Electrons at fillings 1/6, 3/10 and 1/2 of graphene's N = 1 Landau level, above a metal gate

Spin-polarized electrons on the infinite plane are confined to graphene's N = 1 Landau level, with ν particles per flux quantum. Lengths are in magnetic lengths ℓ, and energies in e²/ℓ. A metal plane at distance 0.6 gives each charge an opposite image. The pair potential is v(r) = 1/r − 1/√(r² + 1.44), with transform v̂(k) = 2π(1 − exp(−1.2k))/k. The level's form factor is F = 1 − (1/4)x, with x = k². We bound ε, the least interaction energy per particle less the uniform mean field, in this projected model.

Bounds are rounded outwards: lower ones and their terms down, and upper ones (the trial states' energies) up. Gaps and percentages come from the printed numbers.

The guiding centres Rⱼ have a structure factor s = ⟨|Σⱼ exp(ik·Rⱼ)|²⟩/N ≥ 0, averaged over angles and without the mean density's peak. Write x = k² and [f] = ∫s f exp(−x/2) dx. A particle has on average aₘ = 2ν − 2(−1)ᵐ + [Lₘ] ≥ 0 partners of relative angular momentum m, with Laguerre's Lₘ(x). The statistics make aₘ = 0 for even m. With U = (1 − (1/4)x)² v̂/(4π), ε = ε₀ + [U]/2, where ε₀ = −½∫U exp(−x/2) dx = −0.183563, rounded down. Since s ≥ 0, any W ≤ U has [W] ≤ [U]. A certificate is a W whose moment the constraints bound from below. Interval arithmetic proves each inequality for all x > 0.

Those are the pair constraints. For three-fermion operators O, ⟨O†O + OO†⟩ ≥ 0 gives matrix conditions on the same unknowns. T2 is for a pair with odd m and a hole with angular momentum j about it, up to some m + j. Its diagonal is aₘ/4 + [ψ] ≥ 1, where ψ = 2(i!/(i + l)!) xˡ Lᵢ⁽ˡ⁾(x)² exp(−x/2), i = min(m, j) and l = |m − j|. T1 is for three particles, up to some total angular momentum, and starts with 3a₁ + a₃ ≥ 16 − 16/(3ν).

ν = 1/6. Use T2 for m = 3 and j = 5, with ψ = (1/10)x²(10 − 10x + (5/2)x² − (1/6)x³)² exp(−x/2).
W = 0.2158L₀ + 0.0995L₁ + 0.0435L₂ + 0.00805L₃ + 0.0026ψ = 0.36685 − 0.21065x + 0.06765x²/2 − 0.00805x³/6 + 0.0026ψ ≤ U

x | 0.5 | 1 | 1.6 | 4 | 7.3 | 10 | 14.1
U | 0.3096 | 0.1965 | 0.1111 | 0 | 0.1210 | 0.3478 | 0.8396
W | 0.2714 | 0.1895 | 0.1109 | −0.0202 | 0.1202 | 0.3090 | 0.8194

So [W] = 0.3061 − 0.7337ν + 0.0995a₁ + 0.0074a₃ + 0.0026(a₃/4 + [ψ] − 1), and ε ≥ −0.183563 + 0.091908 = −0.091655.

ν = 3/10. Use T2 for m = 1 and j = 2, with ψ = x(2 − x)² exp(−x/2). The optimum with pair constraints alone violates it, with a₁/4 + [ψ] = 0.909.
W = 0.1903L₀ + 0.084775L₁ + 0.0325L₂ + 0.003L₃ + 0.0107ψ = 0.310575 − 0.158775x + 0.0415x²/2 − 0.003x³/6 + 0.0107ψ ≤ U

x | 0.5 | 1 | 2.2 | 4 | 5.9 | 11.4 | 15
U | 0.3096 | 0.1965 | 0.0567 | 0 | 0.0439 | 0.4980 | 0.9670
W | 0.2457 | 0.1785 | 0.0567 | −0.0014 | 0.0437 | 0.4925 | 0.9252

So [W] = 0.28075 − 0.62115ν + 0.0821a₁ + 0.003a₃ + 0.0107(a₁/4 + [ψ] − 1), and ε ≥ −0.18357 + 0.04720 = −0.13637.

ν = 1/2. Use T2 for m = 1 and j = 4, with ψ = (1/12)x³(4 − x)² exp(−x/2). The optimum with pair constraints alone violates it, with a₁/4 + [ψ] = 0.571.
W = 0.2393L₀ + 0.1393L₁ + 0.0568L₂ + 0.0433L₃ + 0.0152L₄ − 0.0017L₆ + 0.0376ψ = 0.4922 − 0.4334x + 0.2524x²/2 − 0.0701x³/6 − 0.0103x⁴/24 + 0.0102x⁵/120 − 0.0017x⁶/720 + 0.0376ψ ≤ U

x | 0.4 | 1 | 2 | 2.7 | 5.2 | 7 | 10 | 15
U | 0.3406 | 0.1965 | 0.0722 | 0.0277 | 0.0185 | 0.1019 | 0.3478 | 0.9670
W | 0.3404 | 0.1901 | 0.0693 | 0.0275 | 0.0180 | 0.0473 | −0.2979 | −0.4116

So [W] ≥ 0.03033 + 0.0376(a₁/4 + [ψ] − 1) + 0.0433(3a₁ + a₃ − 16/3), and ε ≥ −0.18357 + 0.01516 = −0.16841.

Upper bounds come from Hartree–Fock states. Uniform occupation gives νε₀, and each density wave adds its direct energy less its exchange. Each crystal starts as named and is iterated towards self-consistency, which changes its pattern where marked. One crystal that converged poorly is left out.

State | ν = 1/6 | ν = 3/10 | ν = 1/2
uniform occupation | −0.03059 | −0.0550 | −0.0917
stripes | −0.07093 (period 4.6) | −0.1050 (period 4.1) | −0.1336 (period 3.9)
triangular Wigner crystal | −0.08210 | −0.1199 | −0.1381
triangular crystal of 2-particle bubbles | −0.07790 (relaxed to a honeycomb) | −0.0821 | −0.1297
triangular crystal of 3-particle bubbles | – | – | −0.1174

Optimized lower bounds follow, first from the pair constraints up to a given m, and last with one group of them left out.

Constraints | ν = 1/6 | ν = 3/10 | ν = 1/2 | Time
s ≥ 0 alone | −0.18357 | −0.1836 | −0.1836 | –
m ≤ 1 | −0.14724 | −0.1689 | −0.1836 | 0.03 s
m ≤ 3 | −0.09155 | −0.1378 | −0.1836 | 0.04 s
m ≤ 5 | −0.08566 | −0.1373 | −0.1836 | 0.05 s
m ≤ 7 | −0.08453 | −0.1369 | −0.1795 | 0.06 s
m ≤ 11 | −0.08437 | −0.1368 | −0.1793 | 0.07 s
m ≤ 15 | −0.08435 | −0.1367 | −0.1793 | 0.1 s
m ≤ 19 | −0.08432 | −0.1367 | −0.1793 | 0.1 s
pairs and T1 to 15 | −0.08432 | −0.1367 | −0.1666 | 0.2 s
pairs and T2 to 4 | −0.08432 | −0.1360 | −0.1779 | 0.1 s
pairs and T2 to 10 | −0.08430 | −0.1324 | −0.1607 | 0.3 s
pairs and T1 to 15 and T2 to 16 | −0.08424 | −0.1319 | −0.1599 | 1.3 s
m ≤ 19 without the statistics' zeros | −0.08434 | −0.1369 | −0.1818 | –
m ≤ 19 without aₘ ≥ 0 | −0.17665 | −0.1778 | −0.1795 | –

With gaps relative to the best trial state's gain over uniform occupation:
At ν = 1/6, −0.08424 ≤ ε ≤ −0.08210 (4.2%); T1 and T2 close 3.6% of the gap that pairs leave.
At ν = 3/10, −0.1319 ≤ ε ≤ −0.1199 (18%); T1 and T2 close 29% of the gap that pairs leave.
At ν = 1/2, −0.1599 ≤ ε ≤ −0.1381 (47%); T1 and T2 close 47% of the gap that pairs leave.

The first amplitudes at the relaxations' optima are uncertified, and 0 means under 0.0005.

m | 1 | 3 | 5 | 7
pseudopotential Vₘ | 0.129 | 0.0285 | 0.0107 | 0.00593
ν = 1/6: aₘ with pair constraints | 0 | 0 | 0 | 0
with T1 and T2 | 0 | 0 | 0 | 0
in the best trial state | 0.002 | 0.05 | 0.29 | 0.81
ν = 3/10: aₘ with pair constraints | 0 | 0 | 3.73 | 2.56
with T1 and T2 | 0 | 0.77 | 2.65 | 1.36
in the best trial state | 0.17 | 1.05 | 1.92 | 1.68
ν = 1/2: aₘ with pair constraints | 0.17 | 4.63 | 1.61 | 0
with T1 and T2 | 0.71 | 3.20 | 2.05 | 1.24
in the best trial state | 1.17 | 2.58 | 1.99 | 1.50